Randomly cut springs in a harmonic stacked triangular lattice: the zero-point energy

Atoms of mass 1 on the infinite stacked triangular lattice (triangular layers directly above one another) have one displacement x each. A site has 6 in-plane bonds and 2 interlayer bonds. A bond costs ½K(x_i − x_j)², with K = 2 (in-plane) and 1 (interlayer), and each site has a tether 2x². Independently, with probability 3/4, each in-plane bond is removed.
Bound the quantum ground-state energy per atom, e, with ħ = 1.

Bounds and ranges, including those in percent, are rounded outwards (lower ends down, upper ends up). Gaps and other percentages come from the printed bounds.

Let ξ = 1 or 0 be the factor on an in-plane bond's stiffness, so that ξ_k = ⟨ξᵏ⟩ = 1/4 for every k ≥ 1. With D the force-constant matrix in mass-weighted coordinates, e = ½ tr √D per atom. This is 2.095625 to 2.095626 if every ξ = 1, and 1.216006 to 1.216007 if every ξ = 0. It is jointly concave in the ξ's and, as a trace norm, jointly convex in their square roots. By Jensen's inequality, the uniform crystal with ξ = 1/4 gives e ≤ 1.492, and that with ξ = 1/16 = ⟨√ξ⟩² gives e ≥ 1.291. Raising one ξ lowers D^(−1/2), and with it the slope of e in any other, so e is also concave in the probability. Two pure domains thus give e ≥ 1/4 × 2.095625 + 3/4 × 1.216006 ≥ 1.435.

At most μ₀ = 1 mode per atom can have ω > 0. The moments μ_k = tr Dᵏ per atom are sums over closed walks on the springs. Staying on one has the weight K(1/m_i + 1/m_j), and stepping to another at the same atom ±K/m (a tether is a spring with one end fixed). Using one in-plane bond j times brings a factor ξ_j:
μ₁ = 6 + 12ξ₁ = 9
μ₂ = 38 + 144ξ₁ + 48ξ₂ + 120ξ₁² = 187/2
μ₃ = 252 + 1368ξ₁ + 864ξ₂ + 2160ξ₁² + 192ξ₃ + 1440ξ₁ξ₂ + 864ξ₁³ = 2193/2
μ₄ = 1734 + 12096ξ₁ + 10752ξ₂ + 27552ξ₁² + 4608ξ₃ + 34560ξ₁ξ₂ + 20736ξ₁³ + 768ξ₄ + 7680ξ₁ξ₃ + 4320ξ₂² + 22464ξ₁²ξ₂ + 3072ξ₁⁴ = 14109

Now 2e sums ω over the modes, and μ_k sums ω²ᵏ. By Hölder's inequality, e ≤ ½√(μ₀μ₁) ≤ 1.5000 and e ≥ ½√(μ₁³/μ₂) ≥ 1.3961. Polynomials that are nonnegative for ω ≥ 0 and have no odd power beyond ω, summed over the modes, do better:
(ω − 3)⁴(ω² + 12ω + 45) = ω⁶ − 45ω⁴ + 1215ω² − 3888ω + 3645 ≥ 0, so 7776e ≤ 3645μ₀ + 1215μ₁ − 45μ₂ + μ₃, or e ≤ 1.4750.
ω(ω − 3)²(ω − 4)²(61ω³ + 854ω² + 4309ω + 8232) = 61ω⁸ − 3194ω⁶ + 64621ω⁴ − 762480ω² + 1185408ω ≥ 0, so 2370816e ≥ 762480μ₁ − 64621μ₂ + 3194μ₃ − 61μ₄, or e ≥ 1.4601.

Such polynomials with n double roots need the moments up to μ_2n, and the best roots are Gauss nodes. The moments are exact, from an expansion in the fluctuations of ξ with the listed number of terms.
n | μ_2n/μ_(2n−1) | terms | e ≥ | e ≤ | gap/upper bound | seconds from n − 1 to n
2 | 12.9 | 272 | 1.4648 | 1.4734 | 0.58% | 0.006
3 | 14.5 | 3426 | 1.47131 | 1.47225 | 0.064% | 0.02
4 | 15.5 | 41401 | 1.472054 | 1.472172 | 0.0080% | 0.3
5 | 16.2 | 491575 | 1.472148 | 1.472164 | 0.0011% | 4
In all, 1.472148 ≤ e ≤ 1.472164.

The random mixture lies 2.523% to 2.525% above two pure domains. At other probabilities, with n = 4:
probability | μ₁ | μ₂ | e ≥ | e ≤ | excess over domains
0.1 | 16.8 | 308 | 2.022048 | 2.022187 | 0.716% to 0.724%
0.25 | 15 | 249.5 | 1.907093 | 1.907230 | 1.672% to 1.680%
0.5 | 12 | 164 | 1.700735 | 1.700871 | 2.712% to 2.722%
0.9 | 7.2 | 58.4 | 1.322046 | 1.322110 | 1.386% to 1.392%